Band minimum with Raman-type spin–orbit coupling, in a hexagonal lattice with plane group p6

A spin-½ particle in the infinite plane has H = p² + 0.3 p₁σy + 0.05 σz + V, where p₁ and p₂ are the components of −i∇ along ∇x and across it (on the side of ∇y), and

V = −0.4 C₁ − 0.4 C₂ − 0.5 C₃
C₁ = cos 2x + cos 2y + cos(2x − 2y)
C₂ = cos(3x − y) + cos(2x − 3y) + cos(x + 2y)
C₃ = cos(3x − 2y) + cos(2x + y) + cos(x − 3y)

The coordinates are the phases bᵢ·r of the cell's reciprocal basis, so ∇² = ∂x² + ∂x∂y + ∂y², with energies in units of ħ²b₁²/2m. Reciprocal vectors G = (h, j) have integer entries, and |G|² = h² + hj + j². Bound its least energy E₁ over all Bloch vectors. Γ is the point k = 0.

Bounds are rounded outwards (lower ones down, upper ones up), and squared distances and the terms in a sum's upper bound are rounded up. Percentages come from the printed numbers.

Term by term, V ≥ v = −(0.4×3 + 0.4×3 + 0.5×3) = −3.9. First bound E₀, the least energy of p² + V, whose eigenfunction is positive and so fully symmetric.

function | t = p² | mean square
f₁ = 1 | 0 | 1
f₂ = cos 2x + cos 2y + cos(2x − 2y) | 4 | 3/2
f₃ = cos(3x − y) + cos(2x − 3y) + cos(x + 2y) | 7 | 3/2
f₄ = cos(3x − 2y) + cos(2x + y) + cos(x − 3y) | 7 | 3/2

C₁f₁ = f₂
C₂f₁ = f₃
C₃f₁ = f₄
Vf₁ = −0.4 f₂ − 0.4 f₃ − 0.5 f₄

So f₁ has energy θ = 0, and squared couplings (after normalization) w₂ = 0.4²×(3/2) = 0.24, w₃ = 0.4²×(3/2) = 0.24 and w₄ = 0.5²×(3/2) = 0.375. Orthogonal to f₁, p² + V ≥ t + v ≥ 1 − 3.9 = −2.9. By the Schur complement, any E below −2.9 with Σ w/(t + v − E) ≤ θ − E is a lower bound. At E = −2.901 the sum is 0.24/3.001 + 0.615/6.001 ≤ 0.0800 + 0.1025 = 0.1825, and θ − E = 2.901, so E₀ ≥ −2.901. V averages −0.4 in f₂, so f₁ + u f₂ has energy (−1.2 u + 5.4 u²)/(1 + 1.5 u²), and u = 0.11 gives E₀ ≤ −0.065. More functions give −0.23069 ≤ E₀ ≤ −0.23068.

Without V the least energy is min [p² − √(0.09 p² + 0.0025)] = −0.05, so E₁ ≥ −3.9500. Multiplying the minimizing spinor plane wave by that eigenfunction gives E₁ ≤ E₀ − 0.05 ≤ −0.2806. Completing squares, H = (p₁ + 0.15σy)² + p₂² − 0.0225 + 0.05σz + V. A gauge field, even a matrix one, can't bring the kinetic energy below that of the spinor's modulus, so this diamagnetic inequality gives E₁ ≥ E₀ − 0.0225 − 0.05 ≥ −0.3032. Or give a share s of p² to the spin terms and the rest to V, and add the two parts' least energies. These rows include the best of s = 0.1, 0.2, …, 0.9:

s | spin part ≥ | lattice part ≥ | E₁ ≥
0.2 | −0.1181 | −0.3899 | −0.5080
0.4 | −0.0674 | −0.7055 | −0.7729

V's symmetries that keep the two axes, with the spin turned to match, leave 1/2 of the zone, a quadrilateral with corners (2/3, −1/3), (1/3, 1/3), (1/3, −2/3) and (−1/3, 2/3). Keep 374 spinor waves, and use H ≥ p² − 0.3 |p| − 3.95 on the rest, with |p| ≥ |G| − max |k|, in a Schur complement at energy 0.4, to get a lower matrix. Cut the domain into cells, and let μ be the lower matrix's least eigenvalue at k, which is at most the lowest band there. For any point c, μ − |k − c|² is concave in k, so its least value at the corners bounds the whole cell. With rounded entries, eight triangles give E₁ ≥ −0.3348:

corners | μ there | c | squared distance to c | least difference
(1/6, 1/6), (−1/6, 1/3), (−1/3, 2/3) | −0.2570, −0.2401, −0.2004 | (−0.03, 0.36) | 0.0381, 0.0231, 0.0931 | −0.2951
(1/6, 1/6), (0, 0), (−1/6, 1/3) | −0.2570, −0.2879, −0.2401 | (0.03, 0.07) | 0.0413, 0.0079, 0.0563 | −0.2983
(1/6, 1/6), (1/3, 1/3), (−1/3, 2/3) | −0.2570, −0.2004, −0.2004 | (0, 0.39) | 0.0405, 0.0955, 0.0955 | −0.2975
(1/2, −1/2), (1/6, −1/3), (0, 0) | −0.2050, −0.2401, −0.2879 | (0.17, −0.17) | 0.1089, 0.0273, 0.0289 | −0.3168
(1/2, −1/2), (1/3, −2/3), (1/6, −1/3) | −0.2050, −0.2004, −0.2401 | (0.26, −0.42) | 0.0448, 0.0482, 0.0082 | −0.2498
(2/3, −1/3), (0, 0), (1/6, 1/6) | −0.2004, −0.2879, −0.2570 | (0.25, −0.12) | 0.1303, 0.0469, 0.0653 | −0.3348
(2/3, −1/3), (1/3, 1/3), (1/6, 1/6) | −0.2004, −0.2004, −0.2570 | (0.39, 0) | 0.0955, 0.0955, 0.0405 | −0.2975
(2/3, −1/3), (1/2, −1/2), (0, 0) | −0.2004, −0.2050, −0.2879 | (0.25, −0.12) | 0.1303, 0.1119, 0.0469 | −0.3348

Ritz's value at Γ gives E₁ ≤ −0.287816. The slack is the distance to the best upper bound, as a share of E₀ − E₁ ≈ 0.0571. Now bisect the worst cell repeatedly, each half keeping its parent's bound if that is better. Here the corner values and distances aren't rounded.

method | E₁ ≥ | slack | time
diamagnetic | −0.3032 | 27% | –
sharing, s = 0.2 | −0.5080 | 386% | –
two triangles | −0.5337 | 431% | 0.4 s
eight triangles | −0.3332 | 79% | 2.3 s
30 triangles | −0.28868 | 1.5% | 8.4 s
120 triangles | −0.287818 | 0.0035% | 33 s

So −0.287818 ≤ E₁ ≤ −0.287816. The spin terms gain between 1.14 and 1.15 times what they do without V. At other couplings:

spin–orbit terms times | E₀ − E₁ | without V | a near-best k
0.5 | [0.0517, 0.0518] | 0.0500 | (0, 0)
1 | [0.0571, 0.0572] | 0.0500 | (0, 0)
1.5 | [0.0706, 0.0707] | 0.0630 | (0.17, 0)